The best order of 7 unequal ions in a linear harmonic trap

7 classical particles move on the x axis: 2 of kind A (charge q = 2, trap energy x²), 3 of kind B (charge q = 3, trap energy x²), 1 of kind C (charge q = 4, trap energy 0.5x²) and 1 of kind D (charge q = 4, trap energy 2x²). A pair at distance r adds qq′/r. Find the order in the ground state, and enclose its energy E₀.

Bounds, including the cost of other orders, are rounded outwards (lower ones down, upper ones up), and the closest rival's energy down and its slack up. Percentages come from the printed bounds.

Clusters first. Write each trap energy as kx²/2. The k total 15, so Lagrange's identity bounds the trap energy below by Σ_pairs kk′r²/30, and each pair can be minimized alone.
pair | number | energy | best r | minimum
AA | 1 | (2/15)r² + 4/r | 2.466 | 2.4329
AB | 6 | (2/15)r² + 6/r | 2.823 | 3.1880
AC | 2 | (1/15)r² + 8/r | 3.915 | 3.0652
AD | 2 | (4/15)r² + 8/r | 2.466 | 4.8658
BB | 3 | (2/15)r² + 9/r | 3.232 | 4.1774
BC | 3 | (1/15)r² + 12/r | 4.481 | 4.0166
BD | 3 | (4/15)r² + 12/r | 2.823 | 6.3760
CD | 1 | (2/15)r² + 16/r | 3.915 | 6.1305
So E₀ ≥ 87.26. The sum of a triple's three such pair energies has the minimum (certified as below) AAB 9.6584 (×3), AAC 9.0538 (×1), ADA 13.2625 (×1), BAB 11.3707 (×6), BAC 10.6835 (×6), ADB 15.5459 (×6), ADC 14.6934 (×2), BBB 13.9825 (×1), BBC 13.0487 (×3), BDB 18.0167 (×3), BDC 17.0637 (×3). Each pair lies in 5 triples, and dividing the total by 5 gives E₀ ≥ 92.92. The 35 clusters of 4, divided by 10, give 98.17. The 21 clusters of 5, divided by 10, give 102.58.

In a fixed order each pair energy is convex in x′ − x, so it lies above its tangent at trial positions, a constant force qq′/r². The particles then decouple. With G the net force on one from the others, minimizing kx²/2 − Gx gives E ≥ E_trial − Σ (kx − G)²/(2k) for that whole order. Take BBADABC at −3.49, −2.06, −0.96, 0.17, 1.32, 2.51, 4.7. For each later particle, a row gives the distance, the pair energy and the force on that particle.
B₁ | 1.43, 6.29371, 4.401 | 2.53, 2.37154, 0.937 | 3.66, 3.27869, 0.896 | 4.81, 1.2474, 0.259 | 6, 1.5, 0.25 | 8.19, 1.4652, 0.179
B₂ | 1.1, 5.45455, 4.959 | 2.23, 5.38117, 2.413 | 3.38, 1.77515, 0.525 | 4.57, 1.96937, 0.431 | 6.76, 1.77515, 0.263
A₃ | 1.13, 7.07965, 6.265 | 2.28, 1.75439, 0.769 | 3.47, 1.72911, 0.498 | 5.66, 1.41343, 0.25
D₄ | 1.15, 6.95652, 6.049 | 2.34, 5.12821, 2.192 | 4.53, 3.53201, 0.78
A₅ | 1.19, 5.04202, 4.237 | 3.38, 2.36686, 0.7
B₆ | 2.19, 5.47945, 2.502
particle | G | kx | slack
B₁ | −6.922 | −6.98 | 0.000841
B₂ | −4.19 | −4.12 | 0.00123
A₃ | −1.886 | −1.92 | 0.000289
D₄ | 0.553 | 0.68 | 0.00202
A₅ | 2.665 | 2.64 | 0.000156
B₆ | 5.106 | 5.02 | 0.00185
C₇ | 4.674 | 4.7 | 0.000338
The rows' pair energies sum to 16.15654 + 16.35539 + 11.97658 + 15.61674 + 7.40888 + 5.47945, and the trap adds 36.49060. The minimum for BBADABC is therefore in [109.4774, 109.4842].

trial for BBADABC | lower | upper | gap/E₀
equal spacing 1.4 from −3.9, matched to the equilibrium | 86 | 114 | 26%
equilibrium rounded to 0.1 | 108.80 | 109.55 | 0.69%
equilibrium rounded to 0.01 | 109.4774 | 109.4842 | 0.0062%
equilibrium rounded to 0.001 | 109.483359 | 109.483384 | 2.3×10⁻⁵%
Measured from the final upper bound, the cluster bounds leave 20%, 15%, 10% and 6.3%.

The closest rival, BBDAABC, taken at −3.46, −2.02, −0.63, 0.48, 1.37, 2.54, 4.71, has the unbalanced forces 0.008, −0.01, −0.019, −0.031, −0.011, 0.046, 0.008, so it can't go below its energy less its slack, 109.621 − 0.001 = 109.62. Certifying all 210 orders (up to reflection) at their equilibria, in interval arithmetic, took 0.4 s. The table has the lowest 14 and the highest two.
rank | order | spacings | E, at least
1 | BBADABC | 1.42, 1.10, 1.13, 1.16, 1.19, 2.18 | 109.483381
2 | BBDAABC | 1.44, 1.39, 1.11, 0.89, 1.17, 2.17 | 109.621
3 | BBAADBC | 1.42, 1.08, 0.87, 1.11, 1.50, 2.20 | 109.805
4 | BAADBBC | 1.30, 0.92, 1.12, 1.32, 1.32, 2.17 | 110.469
5 | BADABBC | 1.33, 1.19, 1.11, 1.04, 1.30, 2.16 | 110.50
6 | BABDABC | 1.30, 1.04, 1.28, 1.15, 1.19, 2.18 | 110.64
7 | BABADBC | 1.29, 1.03, 1.01, 1.11, 1.50, 2.20 | 110.92
8 | BBADBAC | 1.42, 1.10, 1.13, 1.32, 1.11, 2.05 | 110.98
9 | BDAABBC | 1.65, 1.12, 0.85, 1.02, 1.29, 2.15 | 111.01
10 | BBDABAC | 1.44, 1.39, 1.11, 1.04, 1.09, 2.04 | 111.07
11 | BADBABC | 1.32, 1.19, 1.25, 1.01, 1.17, 2.16 | 111.13
12 | BAABDBC | 1.29, 0.91, 0.98, 1.25, 1.50, 2.20 | 111.44
13 | BBBDAAC | 1.41, 1.22, 1.28, 1.14, 0.99, 2.06 | 111.46
14 | BDABABC | 1.65, 1.12, 0.98, 1.00, 1.16, 2.16 | 111.60
209 | AABBCBD | 0.99, 0.96, 1.08, 1.20, 1.18, 1.25 | 134.93
210 | AABCBBD | 0.98, 0.95, 1.17, 1.19, 1.10, 1.26 | 134.99
The first equilibrium's energy is at most 109.483382. So 109.483381 ≤ E₀ ≤ 109.483382, and the ground state is BBADABC. Any inequivalent order costs at least 0.13 more, about 0.12% of E₀.